Rydberg blockade on a 13-site patch of the maple-leaf lattice, at detuning Δ = 0.5

13 atoms sit on a triangular grid of spacing 1 (dots are empty):
 .   1   .   2   .
   3   4   5   6   7
 8   9  10  11   .
  12   .   .  13   .
A radius of 1.3 blockades 21 pairs: 1–3, 1–4, 2–5, 2–6, 3–4, 3–8, 3–9, 4–5, 4–9, 4–10, 5–6, 5–10, 5–11, 6–7, 6–11, 8–9, 8–12, 9–10, 9–12, 10–11, 11–13. No such pair may be doubly excited. In units of half the Rabi frequency, H = −Σ σˣᵢ − Δk on the allowed configurations, where k counts excited atoms and Δ = 0.5. Bound the lowest energy E₀.

Bounds, including those on Hψ/ψ, ⟨k⟩ and the cliques' levels, are rounded outwards (lower ones down, upper ones up). Widths come from the printed bounds.

Keeping the blockade only inside the cliques {1,3,4}, {2,5,6}, {7}, {8,9,12}, {10}, {11,13} enlarges the space, which can only lower the energy. Each clique is then a superatom whose drive grows as √size, with lowest level −(0.5 + √(0.25 + 4×3))/2 = −2, −(0.5 + √(0.25 + 4×2))/2 > −1.687 and −(0.5 + √(0.25 + 4×1))/2 > −1.281, so E₀ ≥ −3×2 − 1.687 − 2×1.281 = −10.249.

Off-diagonal elements are ≤ 0, so E₀ ≥ min Hψ/ψ for any ψ > 0 (Barta). The N(k) configurations with k excitations leave at most F(k) atoms free to be excited. Take ψ = 0.77ᵏ. Then Hψ/ψ (last column) is lowest for an excited set that leaves the most free:
k | N | such a set | its free atoms | F | −k/0.77 − 0.5k − 0.77F ≥
0 | 1 | {} | {1…13} | 13 | −10.01
1 | 13 | {7} | {1…5,8…13} | 11 | −10.27
2 | 57 | {2,7} | {1,3,4,8…13} | 9 | −10.53
3 | 106 | {2,7,13} | {1,3,4,8,9,10,12} | 7 | −10.79
4 | 90 | {1,2,7,13} | {8,9,10,12} | 4 | −10.28
5 | 32 | {1,2,7,10,13} | {8,12} | 2 | −10.54
6 | 3 | {1,2,7,8,10,13} | {} | 0 | −10.8
So this ψ gives E₀ ≥ −10.80. From above, ψ = 0.8ᵏ weights the rows by N×0.64ᵏ ≈ 1, 8.32, 23.3, 27.8, 15.1, 3.44, 0.206. The unrounded weights give ⟨k⟩ ≥ 2.742, so E₀ ≤ −(0.5 + 2/0.8)⟨k⟩ ≤ −8.22.

Now let ψ be any function of k. Barta gives E₀ ≥ −10.53 if every ratio r(k) = ψ(k+1)/ψ(k) has F(k)r(k) ≤ 10.53 − 0.5k − k/r(k−1). Rounding each down:
  r(0) = 10.53/13 → 0.81
  r(1) = (10.53 − 0.5 − 1/0.81)/11 → 0.799
  r(2) = (10.53 − 1 − 2/0.799)/9 → 0.78
  r(3) = (10.53 − 1.5 − 3/0.78)/7 → 0.74
  r(4) = (10.53 − 2 − 4/0.74)/4 → 0.781
  r(5) = (10.53 − 2.5 − 5/0.781)/2 → 0.813
and finally 10.53 − 3 − 6/0.813 ≈ 0.15 ≥ 0. This is a tridiagonal eigenproblem with squared off-diagonals (k+1)F(k) = 13, 22, 27, 28, 20, 12. Rayleigh's upper bound replaces F(k) by its mean (k+1)N(k+1)/N(k), giving 13, 2²×57/13 ≈ 17.5, 3²×106/57 ≈ 16.7, 4²×90/106 ≈ 13.6, 5²×32/90 ≈ 8.89, 6²×3/32 ≈ 3.38.

Or each excited atom brings its own factor:
atoms | neighbours | factor | true occupation ≈
7 | 7: {6} | 1.11 | 0.56
13 | 13: {11} | 1.06 | 0.52
1 | 1: {3,4} | 0.75 | 0.37
2 | 2: {5,6} | 0.99 | 0.48
12 | 12: {8,9} | 0.75 | 0.35
8 | 8: {3,9,12} | 0.75 | 0.17
3 | 3: {1,4,8,9} | 0.75 | 0.13
6 | 6: {2,5,7,11} | 0.41 | 0.03
10 | 10: {4,5,9,11} | 0.93 | 0.36
11 | 11: {5,6,10,13} | 0.53 | 0.06
4 | 4: {1,3,5,9,10} | 0.52 | 0.05
5 | 5: {2,4,6,10,11} | 0.51 | 0.05
9 | 9: {3,4,8,10,12} | 0.52 | 0.04
Of the 302 configurations, none is worse than the first of these three:
  {3,6,10,12,13} excited, none free: −2.5 − 2/0.75 − 1/0.41 − 1/0.93 − 1/1.06 ≥ −9.625
  {1,6,10,12,13} excited, none free: −2.5 − 2/0.75 − 1/0.41 − 1/0.93 − 1/1.06 ≥ −9.625
  {1,6,8,10,13} excited, none free: −2.5 − 2/0.75 − 1/0.41 − 1/0.93 − 1/1.06 ≥ −9.625
So E₀ ≥ −9.625, against −10.80 with one factor.

Barta's and Rayleigh's bounds, each optimized separately, with parameters counted after symmetry and widths relative to the 5.744 that driving provably gains below −3:
  ψ(k), from the two tridiagonal eigenvalues (6 parameters): [−10.5223, −8.2679], 39%
  a factor per excited atom (13 parameters, 0.1 s): [−9.5829, −8.7195], 15%
  × a function of k (18 parameters, 0.1 s): [−9.2765, −8.7243], 9.6%
  × a factor per free atom (26 parameters, 0.2 s): [−8.8597, −8.7425], 2.0%
  × pair factors at distance 2 in the blockade graph (48 parameters, 0.3 s): [−8.8189, −8.7430], 1.3%
  eigenvector (all 302 configurations): [−8.7441, −8.7440]

Elsewhere ψ(k) gives [−2.93, −2.68] at Δ = −4, [−8.94, −7.01] at Δ = 0, [−16.56, −14.02] at Δ = 2 and [−120.60, −120.16] at Δ = 20. For large Δ the ends approach −6Δ − 12/Δ and −6Δ − 3.38/Δ.